2 + 7 unequal charges on the sphere S² with the Yukawa repulsion exp(−2r)/r

9 classical particles lie on the unit sphere in ℝ³: 2 of kind A with charge q = 1 and 7 of kind B with charge q = 4. A pair at chord distance r has the energy qq′ times exp(−2r)/r. Enclose the lowest total energy E₀.

Bounds are rounded outwards (lower ones down, upper ones up). Unless stated otherwise, gaps come from the printed bounds, and shares of the gap are rounded so that they add up.

Write exp(−2r)/r as f(t), with t = x·y = 1 − r²/2. The zonal polynomials of S² are P₁ = t, P₂ = (3t² − 1)/2, P₃ = (5t³ − 3t)/2, P₄ = (35t⁴ − 30t² + 3)/8, … By the addition theorem, Σ_ij z_i z_j P_k(t_ij) ≥ 0 for any weights z.

First take z = q. Then any h = Σ c_k P_k ≤ f with c₁, c₂, … ≥ 0 gives E₀ ≥ [900c₀ − 114h(1)]/2, as Σq = 30 and Σq² = 114. That is the Delsarte–Yudin problem for M = 150/19 ≈ 7.895 equal particles. If their low multipoles vanished, a particle's partners would have Σ t^j = M⟨t^j⟩ − 1, with the uniform average ⟨t^j⟩, that is −1, 1.6316, −1, 0.5789, … The best h of degree m touches f at the nodes t of their Gauss or Radau rule, with weights w, and proves 57 Σ w f. The table uses the unrounded t and w.
m | t (w) | f(t) | lower bound
1 | −0.145 (6.89) | 0.03204 | 12.59
2 | −1 (1.57), 3/28 (5.32) | 0.009158, 0.05169 | 16.50
3 | −0.734 (2.64), 0.221 (4.25) | 0.01295, 0.06597 | 17.945

A single h touches f at the same t for all pairs, whatever their charges. Instead give pairs of the kinds a and b their own h_ab = c_ab + Σ G_k[a, b] P_k ≤ f. If the matrices G_k are positive semidefinite, each multipole term T_k = ½ Σ_ij q_i q_j G_k[a_i, a_j] P_k(t_ij) is nonnegative, and E is a constant plus Σ_pairs qq′(f − h_ab) + Σ T_k. A certificate of degree 3, checked in interval arithmetic, is
h_AA = 0.09055 + 0.228 P₁ + 0.1952 P₂ + 0.1409 P₃
h_AB = 0.09013 + 0.1645 P₁ + 0.1172 P₂ + 0.054 P₃
h_BB = 0.07598 + 0.1187 P₁ + 0.0704 P₂ + 0.0207 P₃
The G_k pass an exact positivity test, with determinants 3.4×10⁻⁶, 6.2×10⁻⁶, 6.3×10⁻⁷. The constant is qq′c_ab for each pair, less ½q² Σ_k G_k[a, a] for each particle:
E₀ ≥ 1 × 0.09055 + 56 × 0.09013 + 336 × 0.07598 − 1 × 0.5641 − 56 × 0.2098 = 18.35421.

Semidefinite programs give the best certificates. The middle columns are the dual optimum's nearest shell with at least 0.05 partners, as t (partners), and are uncertified.
degree | A around A | A around B | B around B | lower bound | seconds
1 | 0.055 (1) | −0.049 (2) | −0.161 (6) | 12.64 | 0.07
2 | 0.403 (1) | 0.256 (1.49) | 0.079 (4.67) | 16.66 | 0.1
3 | 0.646 (1) | 0.44 (1.02) | 0.178 (3.86) | 18.364 | 0.2
4 | 0.686 (0.16) | 0.45 (1.1) | 0.176 (3.83) | 18.387 | 0.2
7 | −0.381 (1) | 0.441 (1.15) | 0.191 (3.65) | 18.435 | 0.3
14 | −0.438 (1) | 0.447 (1.13) | 0.191 (3.63) | 18.4478 | 0.7

The best of 800 numerical descents (point group C2v) has its nearest pairs in these ranges (up to four in a row).
pairs | t (partners) | energy of all such pairs
A around A | −0.42 (1) | 0.02053
A around B | 0.45 to 0.42 (1.14), −0.54 (0.29), −0.72 (0.57) | 3.98513
B around B | 0.24 to 0.23 (2.57), 0.08 to 0.04 (1.14), −0.61 (1.14), −0.79 (0.57) | 14.53613
So 18.4478 ≤ E₀ ≤ 18.5418. Relative to the upper bound, the gap is 3.2% with a single h of degree 3, and with matrices 32% at degree 1, 10% at 2, 0.96% at 3, 0.83% at 4, 0.58% at 7 and 0.51% at 14.

From unrounded values, the last gap comes from f − h on BB pairs (34%), T₂ (16%), T₃ (13%), T₇ (11%) and other terms, each no larger (26% in all). In the degree-14 certificate, the top eigenvectors of G₁, G₂, …, times the charges, weight a B 2.78, 2.33, 1.4, 0.42 times as much as an A, against the charge ratio 4.